The order of the low levels of He₂H₂⁴⁺ (line, R = 2.5 bohr)

Two electrons move in the continuum around fixed nuclei: He(1), H(1), He(2) and H(2) lie on a line in that order, with spacing R, where R = 2.5. In atomic units Ĥ = h₁ + h₂ + 1/r₁₂, with h = −∇²/2 − 2/r_He(1) − 1/r_H(1) − 2/r_He(2) − 1/r_H(2). Energies omit the nuclear repulsion, 3·2/2.5 + 1/5 + 4/5 + 2/7.5 ≈ 3.667. The point group is C∞v, of whose rotations about the z axis only multiples of 45° are used to sort the states. Levels are numbered 1¹Σ⁺, 2¹Σ⁺, … in each sector. How much of their order can be proved?

Bounds are rounded outwards (lower ones down, upper ones up). Gaps come from the printed numbers.

The states of h below −0.83 are counted by the eigenvalues above 1 of its Birman–Schwinger kernel. Expanding that in 2024 Sturmians, with a bound on the rest, shows that eigenvalue number 25 is at most 0.979, so there are only 24: 10×σ + 5×π + 2×δ. Gaussian orbitals |i⟩ approximate those, and 3×π + 4×σ more allow for correlation. Bounds on their residuals prove h ≥ Σ eᵢ|i⟩⟨i| − 0.83(1 − P), where P projects on all 34. These are the main ones used below, with their radius about the centre of charge, their mean inverse distance from each kind of centre (which shows where they sit) and their e:

orbital | √⟨r²⟩ | ⟨1/r_He(1)⟩ | ⟨1/r_H(1)⟩ | ⟨1/r_He(2)⟩ | ⟨1/r_H(2)⟩ | e
1σ | 1.85 | 0.20 | 0.41 | 1.99 | 0.40 | −3.2088
2σ | 3.35 | 1.97 | 0.42 | 0.21 | 0.14 | −2.9517
3σ | 1.70 | 0.44 | 1.14 | 0.46 | 0.22 | −2.1871

Without repulsion a configuration has its bare energy, the sum of its e. A state with an electron outside P is only known to lie above −3.2088 − 0.83 = −4.0388, a ceiling on every bound from these orbitals. Bazley's projection restores part of the repulsion: by Cauchy–Schwarz, 1/r₁₂ is at least the operator that is (Q r₁₂ Q)⁻¹ on a set Q of configurations and 0 elsewhere, so that replacement lowers every level. Here Q holds all 1156 products, and the true Ĥ in the same space gives upper bounds (48 s). Each gap is relative to the level's distance below the one-electron ion at −3.204.

level | leading configuration (uncertified) | its bare energy | lower | upper | gap
1¹Σ⁺ | 1σ 2σ over 99% | −3.2088 − 2.9517 = −6.1605 | −5.956 | −5.945 | 0.40%
1³Σ⁺ | 1σ 2σ over 99% | −3.2088 − 2.9517 = −6.1605 | −5.956 | −5.944 | 0.44%
2¹Σ⁺ | (1σ)² 86% | −3.2088 − 3.2088 = −6.4176 | −5.423 | −5.330 | 4.4%
2³Σ⁺ | 1σ 3σ 97% | −3.2088 − 2.1871 = −5.3959 | −5.015 | −5.003 | 0.67%
3¹Σ⁺ | 1σ 3σ 86% | −3.2088 − 2.1871 = −5.3959 | −4.970 | −4.940 | 1.7%
4¹Σ⁺ | (2σ)² 59% | −2.9517 − 2.9517 = −5.9034 | −4.960 | −4.900 | 3.5%
3³Σ⁺ | 2σ 3σ 95% | −2.9517 − 2.1871 = −5.1388 | −4.780 | −4.770 | 0.64%
5¹Σ⁺ | 2σ 3σ 42% | −2.9517 − 2.1871 = −5.1388 | −4.701 | −4.648 | 3.7%

The same calculation puts every other level at −4.573 or above, so exactly 5·1 + 3·3 = 14 states lie lower, counting each level's spin and spatial degeneracy. The proved order is {1¹Σ⁺, 1³Σ⁺} < 2¹Σ⁺ < 2³Σ⁺ < {3¹Σ⁺, 4¹Σ⁺} < 3³Σ⁺ < 5¹Σ⁺, with overlapping enclosures in braces. Repulsion puts 2³Σ⁺ below 4¹Σ⁺, although 1σ 3σ starts 0.5075 above (2σ)².

Separate Temple–Lehmann bounds with correlated Gaussians narrow 1¹Σ⁺ to [−5.9453917, −5.9453636], 1³Σ⁺ to [−5.9452663, −5.9452542], 2¹Σ⁺ to [−5.3424, −5.3409], 3¹Σ⁺ to [−4.9508, −4.9449] and 4¹Σ⁺ to [−4.9124, −4.9062]. That sharpens the order to 1¹Σ⁺ < 1³Σ⁺ < 2¹Σ⁺ < 2³Σ⁺ < 3¹Σ⁺ < 4¹Σ⁺ < 3³Σ⁺ < 5¹Σ⁺.

Where one configuration makes up at least half of both a triplet and a singlet of the same symmetry, the best of these enclosures test Hund's rule. The means are those of the pure configuration in each spin:

configuration | levels | ⟨r₁₂⟩ | ⟨1/r₁₂⟩ | singlet − triplet | lower level
1σ 2σ | 1³Σ⁺, 1¹Σ⁺ | 4.97, 4.96 | 0.207, 0.208 | [−0.0001375, −0.0000973] | singlet
1σ 3σ | 2³Σ⁺, 3¹Σ⁺ | 2.81, 2.70 | 0.406, 0.465 | [0.0522, 0.0701] | triplet